Li²⁺ in a spherical cavity with a Robin wall: local-energy bounds

In atomic units, H = −½∇² − 3/r acts in the 3D continuum region r < 0.5, with ∂ψ/∂r = 0.25ψ at r = 0.5. Bound E, the lowest level with ℓ = 1, from both sides. Levels are counted within that sector.

Bounds are rounded outwards (lower ones down, upper ones up). Gaps come from the printed numbers.

Put r = ½x and write the radial function as r f(x). On 0 < x < 1,
  Hf = [−2x f″ − 8f′ − 6f]/x.
The boundary condition is f′(1) = −(7/8)f(1). If f > 0 inside, E lies between the extremes of the local energy e = Hf/f (Barta). For e to stay finite, f needs f′(0) = −(3/4)f(0) (the cusp).

For f = a₀ + a₁x + a₂x² that means 3a₀ + 4a₁ = 0 and 7a₀ + 15a₁ + 23a₂ = 0, so f = 92 − 69x + 17x². Then e = (74 − 102x)/(92 − 69x + 17x²), which is least at x = 1 and greatest at x = 0, so −0.7 ≤ E ≤ 37/46.

Degree 4 allows:
  f = 448 − 336x + 105x² − 19x³ + 2x⁴,
  f′ = −336 + 210x − 57x² + 8x³,
  f″ = 210 − 114x + 24x²,
  x·Hf = −84x + 54x² + 2x³ − 12x⁴,
  e = (−84 + 54x + 2x² − 12x³)/(448 − 336x + 105x² − 19x³ + 2x⁴).
Expand both polynomials in x^j(1 − x)^(4 − j):
j | numerator | denominator | ratio
0 | −84 | 448 | −0.1875
1 | −282 | 1456 | −0.1937
2 | −340 | 1785 | −0.1905
3 | −182 | 975 | −0.1867
4 | −40 | 200 | −0.2000
The denominators are positive, so f has no other zero and e is a weighted mean of the ratios. Rows 4 and 3, rounded outwards, prove −0.2000 ≤ E ≤ −0.1866.

Degree 6 does better:
  f = 60668 − 45501x + 14238x² − 2618x³ + 330x⁴ − 31x⁵ + 2x⁶,
  f′ = −45501 + 28476x − 7854x² + 1320x³ − 155x⁴ + 12x⁵,
  f″ = 28476 − 15708x + 3960x² − 620x³ + 60x⁴,
  x·Hf = −11754x + 8820x² − 2772x³ + 500x⁴ − 30x⁵ − 12x⁶,
  e = (−11754 + 8820x − 2772x² + 500x³ − 30x⁴ − 12x⁵)/(60668 − 45501x + 14238x² − 2618x³ + 330x⁴ − 31x⁵ + 2x⁶).
Expand both polynomials in x^j(1 − x)^(6 − j):
j | numerator | denominator | ratio
0 | −11754 | 60668 | −0.1937430
1 | −61704 | 318507 | −0.1937289
2 | −134982 | 696753 | −0.1937301
3 | −157468 | 812684 | −0.1937629
4 | −103272 | 532914 | −0.1937874
5 | −36084 | 186230 | −0.1937604
6 | −5248 | 27088 | −0.1937389
Rows 4 and 1, rounded outwards, prove −0.1937874 ≤ E ≤ −0.1937288. Subdivision sharpens that to −0.1937651 ≤ E ≤ −0.1937361, with e least near x = 0.71.

The next level in the sector is Δ ≈ 57.3 higher. Polynomials fitted to flatten e about a numerical solution's energy, checked exactly, give:
degree | lower | upper | gap/Δ | seconds
4 | −0.1958 | −0.1920 | 6.6e-5 | 0.02
6 | −0.1937561 | −0.1937544 | 3.0e-8 | 0.01

At E ≈ −0.1938 the eigenfunction's series begins 1 − 0.75x + 0.235x² − 0.0432x³ + 0.00544x⁴ − 5.12e-4 x⁵, and f/60668 begins 1 − 0.75x + 0.235x² − 0.0432x³ + 0.00544x⁴ − 5.11e-4 x⁵. The printed f of degree 6 has ⟨r⟩ ≈ 0.3977, against 0.3977 for the eigenfunction (both uncertified). Its bounds are 5.1e-7 Δ apart, while its mean energy agrees with E to 1e-8 Δ.

The sector's lowest level of H + gr² is concave in g, with slope ⟨r²⟩. Local-energy bounds put it above 1.446 at g = 10, above −1.846 at g = −10 and below −0.193 at g = 0. The two chords give 0.1639 ≤ ⟨r²⟩ ≤ 0.1653.